Lehmann's bounds on two ¹Σg⁺ levels of Li₂H₂⁶⁺ (line with spacings R, 3R/2 and R, R = 1.25 bohr)

Two electrons move in the continuum around fixed nuclei: Li(1), H(1), H(2) and Li(2) lie on a line in that order, with spacings R, 3R/2 and R, where R = 1.25. In atomic units Ĥ = h₁ + h₂ + 1/r₁₂, with h = −∇²/2 − 3/r_Li(1) − 1/r_H(1) − 1/r_H(2) − 3/r_Li(2). Energies omit the nuclear repulsion, 2·3/1.25 + 1/1.875 + 2·3/3.125 + 9/4.375 ≈ 9.310. The point group is D∞h, of whose rotations about the z axis only multiples of 45° are used to sort the states. In the sector ¹Σg⁺ (totally symmetric), the levels are E₀ ≤ E₁ ≤ …, with each multiplet counted once. Enclose the lowest few together.

Energy bounds are rounded outwards (lower ones and ρ down, upper ones up), and certified gaps are rounded up. The height above E₀ and its percentage come from the printed bounds.

The states of h below −1.87 are counted by the eigenvalues above 1 of its Birman–Schwinger kernel. Expanding that in 1540 Sturmians, with a bound on the rest, shows that eigenvalue number 17 is at most 0.978, so there are only 16: 5×σg + 3×σu + 2×πu + πg + δg. Gaussian orbitals |i⟩ approximate those, and 2×σu + πu + πg + 2×σg more allow for correlation. Bounds on their residuals prove h ≥ Σ eᵢ|i⟩⟨i| − 1.87(1 − P), where P projects on all 24. These are the main ones used below, with their radius about the centre of charge, their mean inverse distance from each kind of centre (which shows where they sit) and their e:

orbital | √⟨r²⟩ | ⟨1/r_Li(1)⟩ | ⟨1/r_H(1)⟩ | e
1σg | 2.21 | 1.60 | 0.59 | −6.334
1σu | 2.21 | 1.60 | 0.59 | −6.333
2σg | 1.36 | 0.57 | 1.00 | −3.878
2σu | 1.64 | 0.66 | 1.01 | −3.405
3σg | 3.0 | 0.49 | 0.44 | −2.465
3σu | 3.1 | 0.52 | 0.38 | −2.403
4σg | 2.4 | 0.52 | 0.59 | −2.110

Without repulsion a configuration has its bare energy, the sum of its e. A state with an electron outside P is only known to lie above −6.334 − 1.87 = −8.204, a ceiling on every bound from these orbitals. Bazley's projection restores part of the repulsion: by Cauchy–Schwarz, 1/r₁₂ is at least the operator that is (Q r₁₂ Q)⁻¹ on a set Q of configurations and 0 elsewhere, so that replacement lowers every level.

Alone in Q, a configuration is lifted by 1/⟨r₁₂⟩, which is less than its true ⟨1/r₁₂⟩, while the others stay at their bare energies. The lowest few are:

sector | configuration | bare | ⟨r₁₂⟩ | bare + 1/⟨r₁₂⟩ | ⟨1/r₁₂⟩
¹Σg⁺ | (1σg)² | −6.334 − 6.334 = −12.668 | 2.524 | −12.27 | 1.04
¹Σg⁺ | (1σu)² | −6.333 − 6.333 = −12.666 | 2.525 | −12.27 | 1.04
¹Σg⁺ | 1σg 2σg | −6.334 − 3.878 = −10.212 | 2.369 | −9.79 | 0.586
¹Σg⁺ | 1σu 2σu | −6.333 − 3.405 = −9.738 | 2.407 | −9.32 | 0.673
¹Σg⁺ | 1σg 3σg | −6.334 − 2.465 = −8.799 | 3.283 | −8.49 | 0.487
¹Σg⁺ | 1σu 3σu | −6.333 − 2.403 = −8.736 | 3.386 | −8.44 | 0.501
¹Σg⁺ | 1σg 4σg | −6.334 − 2.110 = −8.444 | 2.892 | −8.10 | 0.526

That projection supplies a ρ ≤ Eₙ. Take the lowest n Ritz functions ψ of K correlated Gaussians, with upper bounds λ and residuals r = (Ĥ − λ)ψ. If their matrix of (Ĥ − x)(Ĥ − ρ) has k negative eigenvalues, then at least k levels lie between x and ρ, so Eₙ₋ₖ > x. That is Lehmann's bound. Even with half its kinetic energy, h is certified to stay above −14. So with T the electrons' kinetic energy and any s > 0, Ĥ + c ≥ (T + s)/2 for c = 28 + s/2. Dividing the product by Ĥ + c gives a weighted bound, in which (ρ + c)μ takes the place of ‖r‖² when x is near λ, for a certified μ ≥ 2⟨r|(T + s)⁻¹|r⟩. For comparison, "one by one" estimates the gap from applying that to single functions from the top down, each taking as its ρ the better of the result for the level above and Bazley's bound on it.

¹Σg⁺ has 7·8/2 (σg⊗σg) + 5·6/2 (σu⊗σu) + 3·4/2 (πu⊗πu) + 2·3/2 (πg⊗πg) + 1·2/2 (δg⊗δg) = 53 configurations. With Q made from the lowest orbitals:

orbitals | size of Q | E₀ ≥ | E₁ ≥ | E₂ ≥
1 | 1 | −12.666 | −12.272 | −10.212
2 | 2 | −12.435 | −11.316 | −10.212
3 | 4 | −12.434 | −11.307 | −9.776
4 | 6 | −12.434 | −11.290 | −9.771
8 | 8 | −12.434 | −11.286 | −9.771
12 | 16 | −12.433 | −11.263 | −9.769
16 | 26 | −12.433 | −11.248 | −9.767
21 | 35 | −12.433 | −11.213 | −9.766
24 | 53 | −12.432 | −11.144 | −9.764

Take n = 2, ρ = −9.764, s = 10 and c = 33. In brackets is each Ritz value's gap to its weighted lower bound, with both rounded outwards:

K | λ₀ | λ₁ | seconds
8 | −12.404 (1.301) | −10.871 (1.903) | 0.1
16 | −12.417 (0.203) | −10.961 (0.522) | 0.4
32 | −12.4274 (0.0332) | −10.974 (0.090) | 0.8
64 | −12.4290 (0.0028) | −10.9765 (0.0100) | 2.6
128 | −12.42919 (0.00022) | −10.97680 (0.00066) | 9.4
256 | −12.429204 (0.000023) | −10.976821 (0.000065) | 46

At K = 256, the certified gaps compare with the estimates from the matrix's diagonal alone:

level | ‖r‖²/(ρ − λ) | unweighted gap | μ(ρ + c)/(ρ − λ) | weighted gap | one by one
E₀ | 0.499/2.665204 ≈ 0.19 | 0.19 | 2.47×10⁻⁶·23.236/2.665204 ≈ 2.2×10⁻⁵ | 0.000023 | 3.7×10⁻⁵
E₁ | 0.377/1.212821 ≈ 0.31 | 0.32 | 3.33×10⁻⁶·23.236/1.212821 ≈ 6.4×10⁻⁵ | 0.000065 | 6.4×10⁻⁵

level | leading configurations (uncertified) | best enclosure | height above E₀
E₀ | (1σg)² 50%, (1σu)² 49% | [−12.429227, −12.429204] | —
E₁ | (1σu)² 48%, (1σg)² 47% | [−10.976886, −10.976821] | [1.452318, 1.452406] (±0.0030%)